At which order in the interaction does each density-matrix bound fail? FNSi, (4e, 4o)

The model geometry is linear, with these bond lengths in Å: N–F 1.31; Si–N 1.56. H is the Coulomb Hamiltonian of 4 electrons in the 4 active orbitals of a ¹A₁ CASSCF/cc-pVDZ solution, with 13 inner orbitals (9 a₁, 2 b₁, 2 b₂) kept full. The orbitals listed are the canonical Hartree–Fock orbitals of this H. This finite model is defined by its integrals in double precision, and its lower bounds say nothing about the continuum.

Orbitals (C2v labels; main atomic weights):
1 (b₁), 2 (b₂): π(Si–N); N 2p 71%, Si 3p 27%
3 (b₁), 4 (b₂): π*(Si–N); Si 3p 63%, N 2p 26%, non-valence 10%

The determinant Φ with occupations |2200⟩ lies at −442.6861 hartree. E is H's lowest singlet eigenvalue, in millihartree (mEh) from there, and −E will be called the correlation energy. Now let F be Φ's Fock operator and H(λ) = F + λ(H − F), with integrals again in double precision. E(λ) is its lowest singlet eigenvalue minus ⟨Φ|H(λ)|Φ⟩. How do the lower bounds on E(λ)/λ² depend on λ?

Energy bounds are rounded outwards (lower ones down, upper ones up). The gaps and percentages that follow come from the printed numbers.

⟨H⟩ is linear in the one- and two-electron density matrices (the moments), so its minimum under conditions that every state obeys is a lower bound, here certified in interval arithmetic. The minimizing moments are called the optimum. With annihilators a, occupations n = a†a and their total N, ⟨B†B⟩ ≥ 0 for any linear combination B of monomials aa (D), a†a† (Q) or a†a (G). For aaa (T1) or a†aa (T2), the three-electron terms cancel in ⟨B†B + BB†⟩ ≥ 0. The moments are spin-invariant, and obey the sum rules ⟨X(N − 4)⟩ = ⟨XS_z⟩ = 0 for X = 1 or a†a.

The orbital energies are −425, −425, 280, 280 mEh. As λ → 0, E/λ² tends to the MP2 energy. In it, moving electrons i,j → a,b gives −c(x² + y² − xy)/Δ, with the repulsion integrals x = (i,a|j,b) and y = (i,b|j,a), the rise Δ in orbital energies, and c = 1, 2 or 4 orderings of the indices. The largest terms are:
1,2 → 3,4: (1,3|2,4) = 115 and (1,4|2,3) = 14, so −4×(115² + 14² − 115×14)/1410 = −33.5
2,2 → 4,4: (2,4|2,4) = 142, so −142²/1410 = −14.3
1,1 → 3,3: (1,3|1,3) = 142, so −142²/1410 = −14.3
From unrounded integrals, all terms add up to −62.06 (uncertified).

Bounds on E/λ², from above by the numerically exact full-CI state Ψ, with each gap as a share of that correlation energy. Pauli caps each spin orbital at one electron, and – was not solved.
λ | weight of Φ | upper | D+Pauli | DQ | DG | DQG | DQG+T1 | DQG+T1+T2
1/32 | 0.99996 | −62.2922 | −1632 (2520%) | −184.2 (196%) | −63.074 (1.3%) | −62.2945 (0.0037%) | −62.2939 (0.0027%) | –
1/16 | 0.99983 | −62.5301 | −903 (1344%) | −186.4 (198%) | −63.330 (1.3%) | −62.5381 (0.013%) | −62.5365 (0.010%) | –
1/8 | 0.9993 | −63.0122 | −542 (760%) | −191.1 (203%) | −63.860 (1.3%) | −63.0427 (0.048%) | −63.0380 (0.041%) | −63.0139 (0.0027%)
1/4 | 0.9971 | −64.0049 | −368 (475%) | −200.8 (214%) | −64.995 (1.5%) | −64.1270 (0.19%) | −64.1101 (0.16%) | −64.0174 (0.020%)
1/2 | 0.9875 | −66.1367 | −296 (348%) | −221.8 (235%) | −67.617 (2.2%) | −66.652 (0.78%) | −66.575 (0.66%) | −66.2325 (0.14%)
1 | 0.941 | −71.563 | −291 (307%) | −264.9 (270%) | −74.96 (4.7%) | −73.91 (3.3%) | −73.358 (2.5%) | −72.280 (1.0%)
2 | 0.330 | −111.163 | −335 (201%) | −335 (201%) | −115.77 (4.1%) | −114.10 (2.6%) | −113.44 (2.0%) | −112.572 (1.3%)
−1/2 | 0.9902 | −58.5192 | −356 (508%) | −151.4 (159%) | −59.476 (1.6%) | −58.905 (0.66%) | −58.869 (0.60%) | −58.5385 (0.033%)
−1 | 0.965 | −55.3763 | −235.6 (325%) | −128.9 (133%) | −57.032 (3.0%) | −56.604 (2.2%) | −56.530 (2.1%) | −55.4778 (0.18%)
seconds at λ = 1 | – | – | 0.01 | 0.01 | 0.02 | 0.02 | 0.03 | 0.06

If a gap in E goes as λᵖ, then doubling λ multiplies the gap in E/λ² by 2ᵖ⁻².
conditions | λ | p
D+Pauli | 1/32 to 1/16 | 2 + log₂(840.4699/1569.7078) = 1.1
DQ | 1/32 to 1/16 | 2 + log₂(123.8699/121.9078) = 2.0
DG | 1/32 to 1/16 | 2 + log₂(0.7999/0.7818) = 2.0
DQG | 1/32 to 1/16 | 2 + log₂(0.0080/0.0023) = 3.8
DQG+T1 | 1/32 to 1/16 | 2 + log₂(0.0064/0.0017) = 3.9
DQG+T1+T2 | 1/8 to 1/4 | 2 + log₂(0.0125/0.0017) = 4.9
To judge by these couplings: D+Pauli fails already at first order; DQ and DG get the second-order (MP2) term wrong; DQG, DQG+T1 and DQG+T1+T2 have errors that fall much faster than λ².

An eigenvalue is the least value of a condition's mean square over B with coefficients of norm 1. These are uncertified, like the moments below (– if above −10⁻⁵).
λ | 1/8 | 1/4 | 1/2 | 1 | 2 | −1/2 | −1
G at the DQ optimum | −0.0088 | −0.037 | −0.16 | −0.55 | −1.0 | −0.080 | −0.20
T1 at the DQG optimum | – | −0.00003 | −0.00012 | −0.0011 | −0.027 | −0.00009 | −0.00021
T2 at the DQG optimum | −0.00002 | −0.00006 | −0.00021 | −0.0022 | −0.045 | −0.00017 | −0.00092

At λ = 1/4, the DQ optimum violates G, for example on orbitals 1, 2 [π(Si–N)] and 3, 4 [π*(Si–N)]. Take B₁ = a†₃↓a₁↓, B₂ = a†₄↑a₂↑ and B₃ = a†₁↑a₃↑.
rounded mean of | Ψ | DQ
B₁†B₁ = n₁↓(1−n₃↓) = n₁↓ − n₁↓n₃↓ | 0.999 | 0.995
B₂†B₂ = n₂↑(1−n₄↑) = n₂↑ − n₂↑n₄↑ | 0.999 | 0.995
B₃†B₃ = (1−n₁↑)n₃↑ = n₃↑ − n₁↑n₃↑ | 0.001 | 0.005
B₁†B₂ = a†₁↓a₃↓a†₄↑a₂↑ = −a†₁↓a†₄↑a₃↓a₂↑ | 0.001 | 0.000
B₁†B₃ = a†₁↓a₃↓a†₁↑a₃↑ = a†₁↑a†₁↓a₃↓a₃↑ | −0.026 | −0.071
B₂†B₃ = a†₂↑a₄↑a†₁↑a₃↑ = a†₁↑a†₂↑a₄↑a₃↑ | −0.018 | −0.070
For B = B₁ + B₂ + 10B₃, the last column gives ⟨B†B⟩ = 0.995 + 0.995 + 100×0.005 + 2×0.000 − 20×0.071 − 20×0.070 = −0.330, against 1.220 in Ψ.

At λ = 1/4, the DQG optimum violates T1, for example on orbitals 1, 2 [π(Si–N)] and 3, 4 [π*(Si–N)]. Take B₁ = a₄↓a₂↑a₁↑ and B₂ = a₃↑a₁↓a₁↑ (braces are anticommutators).
rounded mean of | Ψ | DQG
{B₁†, B₁} = n₁↑n₂↑n₄↓ + (1−n₁↑)(1−n₂↑)(1−n₄↓) = 1 − n₁↑ − n₂↑ − n₄↓ + n₁↑n₂↑ + n₁↑n₄↓ + n₂↑n₄↓ | 0.000633 | 0.000627
{B₂†, B₂} = n₁↑n₁↓n₃↑ + (1−n₁↑)(1−n₁↓)(1−n₃↑) | 0.000015 | 0.000000
{B₁†, B₂} = [n₁↑ + (1−n₁↑)]a†₂↑a†₄↓a₃↑a₁↓ = a†₂↑a†₄↓a₃↑a₁↓ | 0.000098 | 0.000103
For B = B₁ − 4B₂, the last column gives ⟨B†B + BB†⟩ = 0.000627 + 16×0.000000 − 8×0.000103 = −0.000197, against 0.000089 in Ψ.

At λ = 2, the DQ optimum violates G, for example on orbitals 1, 2 [π(Si–N)] and 3, 4 [π*(Si–N)]. Take B₁ = a†₃↓a₄↓ and B₂ = a†₁↑a₂↑.
rounded mean of | Ψ | DQ
B₁†B₁ = (1−n₃↓)n₄↓ = n₄↓ − n₃↓n₄↓ | 0.276 | 0.009
B₂†B₂ = (1−n₁↑)n₂↑ = n₂↑ − n₁↑n₂↑ | 0.276 | 0.009
B₁†B₂ = a†₄↓a₃↓a†₁↑a₂↑ = a†₁↑a†₄↓a₃↓a₂↑ | −0.237 | −0.755
In the last column the cross term's size exceeds the Cauchy–Schwarz limit √(0.009×0.009) = 0.009. For B = B₁ + B₂, ⟨B†B⟩ = 0.009 + 0.009 − 2×0.755 = −1.492, against 0.078 in Ψ.

At λ = 2, the DQG optimum violates T1, for example on orbitals 1, 2 [π(Si–N)] and 4 [π*(Si–N)]. Take B₁ = a₄↑a₂↓a₁↑ and B₂ = a₄↓a₂↑a₁↑.
rounded mean of | Ψ | DQG
{B₁†, B₁} = n₁↑n₂↓n₄↑ + (1−n₁↑)(1−n₂↓)(1−n₄↑) = 1 − n₁↑ − n₂↓ − n₄↑ + n₁↑n₂↓ + n₁↑n₄↑ + n₂↓n₄↑ | 0.042 | 0.072
{B₂†, B₂} = n₁↑n₂↑n₄↓ + (1−n₁↑)(1−n₂↑)(1−n₄↓) | 0.045 | 0.000
{B₁†, B₂} = [n₁↑ + (1−n₁↑)]a†₂↓a†₄↑a₄↓a₂↑ = a†₂↓a†₄↑a₄↓a₂↑ | 0.038 | 0.032
In the last column B₂ has a mean square of about zero, which by Cauchy–Schwarz leaves no room for such a cross term. For B = B₁ − 2B₂, ⟨B†B + BB†⟩ = 0.072 + 4×0.000 − 4×0.032 = −0.056, against 0.070 in Ψ.

At λ = −1, the DG optimum violates Q, for example on orbitals 1, 2 [π(Si–N)] and 3, 4 [π*(Si–N)]. Take B₁ = a†₄↑a†₄↓, B₂ = a†₃↑a†₃↓, B₃ = a†₁↑a†₁↓ and B₄ = a†₂↑a†₂↓.
rounded mean of | Ψ | DG
B₁†B₁ = (1−n₄↑)(1−n₄↓) = 1 − n₄↑ − n₄↓ + n₄↑n₄↓ | 0.9723 | 0.9715
B₂†B₂ = (1−n₃↑)(1−n₃↓) = 1 − n₃↑ − n₃↓ + n₃↑n₃↓ | 0.9723 | 0.9715
B₃†B₃ = (1−n₁↑)(1−n₁↓) = 1 − n₁↑ − n₁↓ + n₁↑n₁↓ | 0.0074 | 0.0084
B₄†B₄ = (1−n₂↑)(1−n₂↓) = 1 − n₂↑ − n₂↓ + n₂↑n₂↓ | 0.0074 | 0.0084
B₁†B₂ = a₄↓a₄↑a†₃↑a†₃↓ = a†₃↑a†₃↓a₄↓a₄↑ | 0.0010 | 0.0029
B₁†B₃ = a₄↓a₄↑a†₁↑a†₁↓ = a†₁↑a†₁↓a₄↓a₄↑ | 0.0057 | 0.0158
B₁†B₄ = a₄↓a₄↑a†₂↑a†₂↓ = a†₂↑a†₂↓a₄↓a₄↑ | 0.0836 | 0.0910
B₂†B₃ = a₃↓a₃↑a†₁↑a†₁↓ = a†₁↑a†₁↓a₃↓a₃↑ | 0.0836 | 0.0910
B₂†B₄ = a₃↓a₃↑a†₂↑a†₂↓ = a†₂↑a†₂↓a₃↓a₃↑ | 0.0057 | 0.0158
B₃†B₄ = a₁↓a₁↑a†₂↑a†₂↓ = a†₂↑a†₂↓a₁↓a₁↑ | 0.0010 | 0.0015
For B = B₁ + B₂ − 8B₃ − 8B₄, the last column gives ⟨B†B⟩ = 0.9715 + 0.9715 + 64×0.0084 + 64×0.0084 + 2×0.0029 − 16×0.0158 − 16×0.0910 − 16×0.0910 − 16×0.0158 + 128×0.0015 = −0.2016, against 0.1642 in Ψ.

The DQ gap is 57 times the DG gap with repulsion (λ = 1), and 44 times it with attraction (λ = −1).